The spinless Salpeter equation for two massless quarks in a string-breaking potential

In the continuum in three dimensions (ħ = c = 1, r in GeV⁻¹), H = 2|p| + V(r), with V = −0.5/r + 4(1 − e^(−0.05r)). Bound the lowest level E for ℓ = 0, 1 and 2. Gaps are relative to the binding energy below 4.

Bounds are rounded outwards (lower ones down, upper ones up). Gaps and other percentages come from the printed numbers.

Two local substitutes for the root give lower bounds. One is Herbst's inequality, which in the sector ℓ is |p| ≥ C/r with C = 2Γ(ℓ/2 + 1)²/Γ(ℓ/2 + ½)². The other uses that the square root is operator monotone: for any φ(r), p² ≥ M = φ′ + (2ℓ + 2)φ/r − φ², so H ≥ V + 2√M if M ≥ 0. From above, the root lies below each tangent (p² + μ²)/(2μ), which gives a Schrödinger operator, and Ritz's method can take it exactly in momentum space. All bounds are proved in interval arithmetic. Brackets show the gap to the best bound on the other side.

For ℓ = 0, where the binding energy is about 2.86 (uncertified):
- With C = 2/π, V + 2C/r ≥ 0.766, with its minimum at r ≈ 2.1, so E ≥ 0.76 (13%).
- φ = 0.5/r gives M = 0.25/r² and E ≥ 0.61 (18%), tightest at r ≈ 1.6.
- φ = 0.1/r + 0.89r/(4 + r²) gives M = 0.09/r² + 2.492/(4 + r²) − 2.5721r²/(4 + r²)² and E ≥ 0.89 (8.6%), tightest at r ≈ 3.1.
- The best φ solves a Klein–Gordon problem: a validated node count shows p² ≥ max(0.98 − V, 0)²/4, so E ≥ 0.98 (5.5%).
- The tangent μ = 0.38 adds 0.38 to the level of p²/0.38 + V, at most 0.850, so E ≤ 1.23 (8.7%).
- The radial function e^(−0.45r) has ⟨V⟩ = 102589/274360 ≈ 0.374 and ⟨p²⟩ = 0.2025, so Jensen's inequality would put its kinetic term below 0.900. Its momentum density, ∝ p²/(p² + 0.2025)⁴, gives about 0.764, so E ≤ 1.14 (5.6%).
- Polynomials of 4, 6 and 8 terms times e^(−0.6r) give E ≤ 1.1378, 1.1372 and 1.1370 (0.9 s).
So 0.98 ≤ E ≤ 1.1370, a gap of 5.5%. The last Ritz step gained 0.13% of that.

For ℓ = 1, where the binding energy is about 2.36 (uncertified):
- With C = π/2, V + 2C/r ≥ 1.385, with its minimum at r ≈ 4.0, so E ≥ 1.38 (11%).
- φ = 1.5/r gives M = 2.25/r² and E ≥ 1.34 (13%), tightest at r ≈ 3.9.
- φ = 2.97/r − 2.6e^(−0.5r) gives M = 0.0891/r² + 5.044e^(−0.5r)/r + 1.3e^(−0.5r) − 6.76e^(−r) and E ≥ 1.550 (3.9%), tightest at r ≈ 2.5 and 4.9.
- φ = 2.979/r − 2.9e^(−0.5r) − 6.5e^(−2r) gives M = 0.062559/r² + 5.6782e^(−0.5r)/r + 1.45e^(−0.5r) − 8.41e^(−r) + 12.727e^(−2r)/r + 13e^(−2r) − 37.7e^(−2.5r) − 42.25e^(−4r) and E ≥ 1.581 (2.6%), tightest at r ≈ 0.87, 2.9 and 5.0.
- The best φ gives E ≥ 1.604 (1.6%).
- The tangent μ = 0.45 adds 0.45 to the level of p²/0.45 + V, at most 1.2543, so E ≤ 1.705 (4.3%).
- The radial function r e^(−0.49r) has ⟨V⟩ ≈ 0.7586 and ⟨p²⟩ = 0.2401, so Jensen's inequality would put its kinetic term below 0.9800. Its momentum density, ∝ p⁴/(p² + 0.2401)⁶, gives about 0.8873, so E ≤ 1.646 (1.8%).
- Polynomials of 4, 6 and 8 terms times r e^(−0.5r) give E ≤ 1.64280, 1.64278 and 1.64276 (1 s).
So 1.604 ≤ E ≤ 1.64276, a gap of 1.6%. The last Ritz step gained under 0.1% of that.

For ℓ = 2, where the binding energy is about 2.00 (uncertified):
- With C = 8/π, V + 2C/r ≥ 1.796, with its minimum at r ≈ 5.5, so E ≥ 1.79 (10%).
- φ = 2.5/r gives M = 6.25/r² and E ≥ 1.77 (11%), tightest at r ≈ 5.4.
- φ = 4/r − 4.3e^(−0.5r) gives M = 4/r² + 8.6e^(−0.5r)/r + 2.15e^(−0.5r) − 18.49e^(−r) and E ≥ 1.926 (3.6%), tightest at r ≈ 7.1.
- φ = 4.6/r − 7.4e^(−0.5r) + 3.7r e^(−r) gives M = 1.84/r² + 23.68e^(−0.5r)/r + 3.7e^(−0.5r) − 62.9e^(−r) − 3.7r e^(−r) + 54.76r e^(−1.5r) − 13.69r²e^(−2r) and E ≥ 1.955 (2.2%), tightest at r ≈ 3.6 and 7.8.
- The best φ gives E ≥ 1.981 (0.88%).
- The tangent μ = 0.5 adds 0.5 to the level of p²/0.5 + V, at most 1.5486, so E ≤ 2.049 (3.4%).
- The radial function r² e^(−0.54r) has ⟨V⟩ ≈ 0.9961 and ⟨p²⟩ = 0.2916, so Jensen's inequality would put its kinetic term below 1.0800. Its momentum density, ∝ p⁶/(p² + 0.2916)⁸, gives about 1.0058, so E ≤ 2.002 (1.1%).
- Polynomials of 4, 6 and 8 terms times r² e^(−0.5r) give E ≤ 1.99887, 1.99861 and 1.99860 (0.9 s).
So 1.981 ≤ E ≤ 1.99860, a gap of 0.88%. The last Ritz step gained under 0.1% of that.

The step from ℓ = 0 to ℓ = 1 is therefore between 0.46 and 0.67 GeV.